A sum of squares for two coupled anharmonic coordinates

(a) A particle in two dimensions has H = −∇² + V with V = 9x⁴ − x³y + y⁴/2 + x² (ħ²/2m = 1). E₀ is its lowest energy. Enclose E₀ between a sum of squares and a Gaussian.
(b) As in (a), with V = 9x⁴ − x³y + 4y⁴ + x².
(c) As in (a), with V = 9x⁴ − x³y + 9y⁴ + x².

Bounds are rounded outwards (lower ones down, upper ones up). Gaps and percentages come from the rounded numbers as printed.

(a) For any real vector field W, H = ΣAᵢ†Aᵢ + U with Aᵢ = ∂ᵢ + Wᵢ and U = V + div W − |W|². So E₀ ≥ min U.

W = (x, y) has div W = 2 and |W|² = x² + y², so
  U = 9x⁴ − x³y + y⁴/2 − y² + 2
    = 9(x² − xy/18 − y²/18)² + (17/36)(−xy/17 + y² − 18/17)² + (33/34)(xy − 1/33)² + 97/66
and E₀ ≥ 97/66 > 1.469.

W = (2x, 2y/3) has div W = 8/3 and |W|² = 4x² + 4y²/9, so
  U = 9x⁴ − x³y + y⁴/2 − 3x² − 4y²/9 + 8/3
    = 9(x² − xy/18 − y²/54 − 1/6)² + (161/324)(−3xy/161 + y² − 81/161)² + (295/966)(xy − 17/59)² + 401/177
and E₀ ≥ 401/177 > 2.265.

Upper bound. Let ψ² be Gaussian with covariance C = [[α, κ], [κ, β]] and mean 0, so that its kinetic energy is tr C⁻¹/4. Here ⟨V⟩ = 27α² − 3ακ + 3β²/2 + α. With α = 1/6, β = 1/2 and κ = 0, E₀ ≤ (3/2 + 1/2) + (3/4 + 3/8 + 1/6) = 79/24 < 3.292.

So 2.265 ≤ E₀ ≤ 3.292, a gap of 32% of the zero-point energy. Numerically (uncertified) E₀ ≈ 3.2154. On the same scale the lower bounds 1.469 and 2.265 miss it by 54% and 30%, and the upper by 2.4%.

(b) W = (2x, 2y) has div W = 4 and |W|² = 4x² + 4y², so
  U = 9x⁴ − x³y + 4y⁴ − 3x² − 4y² + 4
    = 9(x² − xy/18 − y²/18 − 1/6)² + (143/36)(−xy/143 + y² − 75/143)² + (139/143)(xy − 14/139)² + 368/139
and E₀ ≥ 368/139 > 2.64.

W = (2x, 3y/2) has div W = 7/2 and |W|² = 4x² + 9y²/4, so
  U = 9x⁴ − x³y + 4y⁴ − 3x² − 9y²/4 + 7/2
    = 9(x² − xy/18 − y²/36 − 1/6)² + (575/144)(−2xy/575 + y² − 168/575)² + (543/1150)(xy − 67/362)² + 4189/1448
and E₀ ≥ 4189/1448 > 2.89.

Upper bound. Here ⟨V⟩ = 27α² − 3ακ + 12β² + α. With α = 1/6, β = 1/4 and κ = 1/300, E₀ ≤ (5625/3749 + 3750/3749) + (3/4 − 1/600 + 3/4 + 1/6) < 4.17.

So 2.89 ≤ E₀ ≤ 4.17, a gap of 32% of the zero-point energy. Numerically (uncertified) E₀ ≈ 4.058. On the same scale the lower bounds 2.64 and 2.89 miss it by 35% and 29%, and the upper by 2.8%.

(c) W = (2x, 2y) has div W = 4 and |W|² = 4x² + 4y², so
  U = 9x⁴ − x³y + 9y⁴ − 3x² − 4y² + 4
    = 9(x² − xy/18 − y²/18 − 1/6)² + (323/36)(−xy/323 + y² − 75/323)² + (314/323)(xy − 29/314)² + 1023/314
and E₀ ≥ 1023/314 > 3.25.

Upper bound. Here ⟨V⟩ = 27α² − 3ακ + 27β² + α. With α = 1/6, β = 1/6 and κ = 0, E₀ ≤ (3/2 + 3/2) + (3/4 + 3/4 + 1/6) = 14/3 < 4.67.

So 3.25 ≤ E₀ ≤ 4.67, a gap of 31% of the zero-point energy. Numerically (uncertified) E₀ ≈ 4.581. On the same scale the lower bound misses it by 29%, and the upper by 1.9%.